The order of the levels of a sum of inverse powers

In the continuum in three dimensions, H = −∇² + V(r) (ħ = 1, mass ½), with V(r) = −6/r + 0.5/r³. A level's label starts with its number of radial nodes plus one. In what order do the lowest levels come, and how short a proof does each step have?

Bounds are rounded outwards (lower ones down, upper ones up), and each staircase's heights away from the curve that it bounds, sometimes with an extra margin. Gaps between levels come from the printed numbers.

At a fixed energy ε, w = √r times the radial function obeys w″ = Qw in the variable ln r, with Q = (ℓ + ½)² + r²(V − ε). By Sturm's theorem its zeros count the sector's levels below ε, and raising Q can only remove zeros. So a staircase above Q can prove that one level is below ε, and a staircase below Q that the next is above. The table lists consecutive levels from a validated integration, with the running number of states, not counting spin. It then gives the gap to the next level, between the middles of their intervals and relative to the lower one's binding energy, a separating ε, and the fewest steps found for the two staircases, with at most 60 each and round radii.

level | E between | states | gap | ε | steps
1s | −3.427 and −3.426 | 1 | 44% | −2.4 | 7 + 3
1p | −1.915 and −1.914 | 4 | 31% | −1.7 | 13 + 7
2s | −1.326 and −1.325 | 5 | 27% | −1.1 | 14 + 5
1d | −0.9695 and −0.9694 | 10 | 7.4% | −0.93 | 24 + 47
2p | −0.8982 and −0.8981 | 13 | 23% | −0.8 | 17 + 16
3s | −0.6943 and −0.6942 | 14 | 20% | −0.6 | 19 + 6
1f | −0.55760 and −0.55759 | 21 | 1.4% | – | none found
2d | −0.54961 and −0.54960 | 26 | 5.6% | – | none found
3p | −0.5190 and −0.5189 | 29 | – | – | –

Two of these pairs of staircases are written out below. On a step of height ±k², let a be k times its length in ln r. Then y = w′/w becomes k(y + k tanh a)/(k + y tanh a) for +k², and k(y − k tan a)/(k + y tan a) for −k². A finite first step starts w at y = k, and the last step adds a zero if it's entered with y < −k. A wall is an infinitely high step, which starts w at zero or ends the count. Each row gives the radius where a step ends, its height (proved in interval arithmetic), a, the new y and the zeros so far. The proof itself uses unrounded a and y.

For 1p < −1.7, Q = 0.5/r + 2.25 − 6r + 1.7r², and a staircase above Q must give at least one zero:
r | height | a | y | zeros
0.185 | wall | – | ∞ | 0
0.41 | 3.91 | 1.574 | 2.155 | 0
0.59 | 1.3 | 0.4150 | 1.494 | 0
0.77 | 0.15 | 0.1031 | 1.098 | 0
0.94 | −0.71 | 0.1681 | 0.7823 | 0
1.15 | −1.35 | 0.2343 | 0.4351 | 0
1.4 | −1.96 | 0.2754 | 0.03630 | 0
2.2 | −2.46 | 0.7089 | −1.283 | 0
2.65 | −1.52 | 0.2294 | −2.076 | 0
3.2 | 0.62 | 0.1485 | −3.206 | 0
4 | 5.58 | 0.5271 | −5.998 | 0
6.1 | 28.99 | 2.272 | 8.027 | 1
∞ | wall | – | – | 1

For 2s > −1.7, Q = 0.5/r + 0.25 − 6r + 1.7r², and a staircase below Q must give at most one zero:
r | height | a | y | zeros
0.235 | 1.06 | – | 1.030 | 0
0.39 | −0.55 | 0.3757 | 0.4763 | 0
0.56 | −1.69 | 0.4703 | −0.1556 | 0
0.81 | −2.88 | 0.6264 | −1.482 | 0
3.2 | −4.77 | 3.001 | −1.069 | 1
4.3 | −1.39 | 0.3483 | −2.232 | 1
∞ | 5.99 | – | k ≈ 2.447 | 1

For 3s < −0.6, Q = 0.5/r + 0.25 − 6r + 0.6r², and a staircase above Q must give at least three zeros:
r | height | a | y | zeros
0.12 | wall | – | ∞ | 0
0.25 | 3.8 | 1.431 | 2.186 | 0
0.37 | 0.8 | 0.3507 | 1.364 | 0
0.48 | −0.5 | 0.1840 | 0.9068 | 0
0.59 | −1.4 | 0.2441 | 0.5139 | 0
0.71 | −2.2 | 0.2746 | 0.08749 | 0
0.89 | −3 | 0.3914 | −0.6144 | 0
1.05 | −4 | 0.3306 | −1.454 | 0
1.9 | −4.9 | 1.313 | 6.607 | 1
2.35 | −8.7 | 0.6270 | 1.704 | 1
2.75 | −10.3 | 0.5045 | −0.05226 | 1
3.4 | −11.5 | 0.7195 | −3.065 | 1
6.7 | −12.9 | 2.436 | −0.004299 | 2
7.6 | −10.6 | 0.4104 | −1.422 | 2
8.5 | −7.3 | 0.3024 | −2.709 | 2
9.8 | −0.8 | 0.1273 | −4.611 | 2
11.5 | 10.7 | 0.5233 | −9.409 | 2
16 | 57.9 | 2.513 | 8.617 | 3
∞ | wall | – | – | 3

For 1f > −0.6, Q = 0.5/r + 12.25 − 6r + 0.6r², and a staircase below Q must give no zeros:
r | height | a | y | zeros
2.1 | 2.53 | – | 1.591 | 0
2.85 | 0.19 | 0.1331 | 1.112 | 0
3.6 | −1.44 | 0.2803 | 0.6047 | 0
7.4 | −2.66 | 1.175 | −1.748 | 0
9.5 | 0.77 | 0.2192 | −2.734 | 0
∞ | 9.45 | – | k ≈ 3.074 | 0